Free energy of equilibrium polymers with rings on the square lattice

Each edge of the infinite square lattice is empty (0) or carries a bond (1). A vertex has Boltzmann weight 3 with no bond, one bond or two bonds in line; 1 with two bonds at a right angle; and is otherwise forbidden. Bound κ = lim Z^(1/N), where Z sums these weights on a rectangle of N vertices, with the outgoing edges free. The free energy per vertex is −kT ln κ.

Bounds are rounded outwards (lower ones down, upper ones up). Gaps and percentages come from the printed numbers.

Let λₙ and μₙ be the growth factors of Z per row on an open strip and on a cylinder, with rows of n vertices. Building Z column by column instead uses a matrix S that is symmetric, because the weights are mirror symmetric. Rayleigh's principle for S, with half of a strip as trial vector, gives κ^(n−m) ≥ λₙ/λₘ for even m < n, and tr Sⁿ gives κⁿ ≤ μₙ for even n (Calkin–Wilf).

Each growth factor is the top eigenvalue of a transfer matrix T, in which a row stands for the n edges that lead to the next. Rows equivalent under spatial symmetry form one class. Entry (i, j) sums the weights of all rows of class j that can follow one of class i. Rows that are forbidden, or that nothing can follow, are left out.

With no vertices a row is one free edge, so λ₀ = 2.
Strip of 1, on 0, 1: T = [12 5; 5 3], so λ₁ = (15 + √181)/2 ≈ 14.227.
Strip of 2, on 00, 01, 11: T = [72 60 17; 30 35 12; 17 24 9] has the characteristic factor x³ − 116x² + 1106x − 109, so λ₂ ≈ 105.53.
Cylinder of 2, joined both ways round, on 00, 01, 11: T = [36 30 11; 15 20 9; 11 18 9] has the characteristic factor x³ − 65x² + 491x − 118, so μ₂ ≈ 56.319.
Strip of 3, on 000, 001, 010, 011, 101, 111: T = [432 360 180 204 75 56; 180 183 102 128 45 39; 180 204 108 144 56 48; 102 128 72 102 39 36; 75 90 56 78 27 27; 56 78 48 72 27 27] maps (25, 12, 13, 8, 6, 5) to (19822, 9511, 10080, 6252, 4604, 3833), so 3833/5 ≤ λ₃ ≤ 19822/25. Numerically, λ₃ ≈ 788.19.
Cylinder of 3, on 000, 001, 011, 111: T = [216 270 153 36; 90 156 108 30; 51 108 87 27; 36 90 81 27] maps (46, 24, 16, 13) to (19332, 10002, 6681, 5463), so 10002/24 ≤ μ₃ ≤ 19332/46. Numerically, μ₃ ≈ 418.56.
Strip of 4, on 0000, 0001, 0010, 0011, 0101, 0110, 0111, 1001, 1011, 1111: T = [2592 2160 2160 1224 900 612 672 450 510 185; 1080 1098 1062 687 525 336 419 270 333 129; 1080 1062 1260 768 606 432 522 255 365 156; 612 687 768 509 414 288 372 180 264 117; 450 525 606 414 347 234 318 153 237 108; 612 672 864 576 468 324 432 185 312 144; 336 419 522 372 318 216 306 129 225 108; 450 540 510 360 306 185 258 162 216 90; 255 333 365 264 237 156 225 108 171 81; 185 258 312 234 216 144 216 90 162 81] maps (40, 19, 20, 13, 10, 13, 8, 9, 6, 5) to (234199, 112276, 119679, 74159, 57872, 78621, 48164, 53873, 35860, 29531), so 74159/13 ≤ λ₄ ≤ 78621/13. Numerically, λ₄ ≈ 5893.1.
Cylinder of 4, on 0000, 0001, 0011, 0101, 0111, 1111: T = [1296 2160 1224 450 672 119; 540 1161 768 303 497 99; 306 768 569 234 414 90; 225 606 468 200 360 81; 168 497 414 180 342 81; 119 396 360 162 324 81] maps (44, 23, 15, 12, 10, 8) to (138136, 71381, 47331, 37506, 31261, 25576), so 71381/23 ≤ μ₄ ≤ 25576/8. Numerically, μ₄ ≈ 3127.8.

Each eigenvalue lies between a Rayleigh quotient and the largest ratio (Tv)ᵢ/vᵢ of a positive vector (Collatz–Wielandt), and what follows uses those enclosures unrounded, or the exact values. The table takes the best m, and gives the least gap so far in ln κ over the estimated entropy, Δ ≈ 1.02 per vertex.
n | m | κ ≥ | κ ≤ | gap/Δ | time
1 | 0 | 7.1134 | – | – | <0.01 s
2 | 0 | 7.2639 | 7.5046 | 3.2% | <0.01 s
3 | 2 | 7.4688 | – | 0.47% | <0.01 s
4 | 2 | 7.4728 | 7.4785 | 0.075% | <0.01 s
5 | 4 | 7.47798 | – | 0.0068% | <0.01 s
6 | 4 | 7.47807 | 7.47820 | 0.0017% | <0.01 s
7 | 6 | 7.4781917 | – | 0.00011% | <0.01 s
8 | 6 | 7.4781937 | 7.4781967 | 3.9×10⁻⁵% | <0.01 s
9 | 8 | 7.47819645 | – | 3.3×10⁻⁶% | <0.01 s
10 | 8 | 7.478196501 | 7.478196566 | 8.5×10⁻⁷% | 0.02 s

In ln κ, the row n = 4 lies 0.071% of Δ below the best lower bound and 0.0040% above the best upper one, whereas the naive λ₄^(1/4) = 8.762 lies 16% above the upper.

Altogether 2.0119916534 ≤ ln κ ≤ 2.0119916622. Averaging each vertex weight independently, like Pauling, gives κ ≈ 4 × 25/16 = 6.2500, whose logarithm lies 18% of Δ below the lower bound.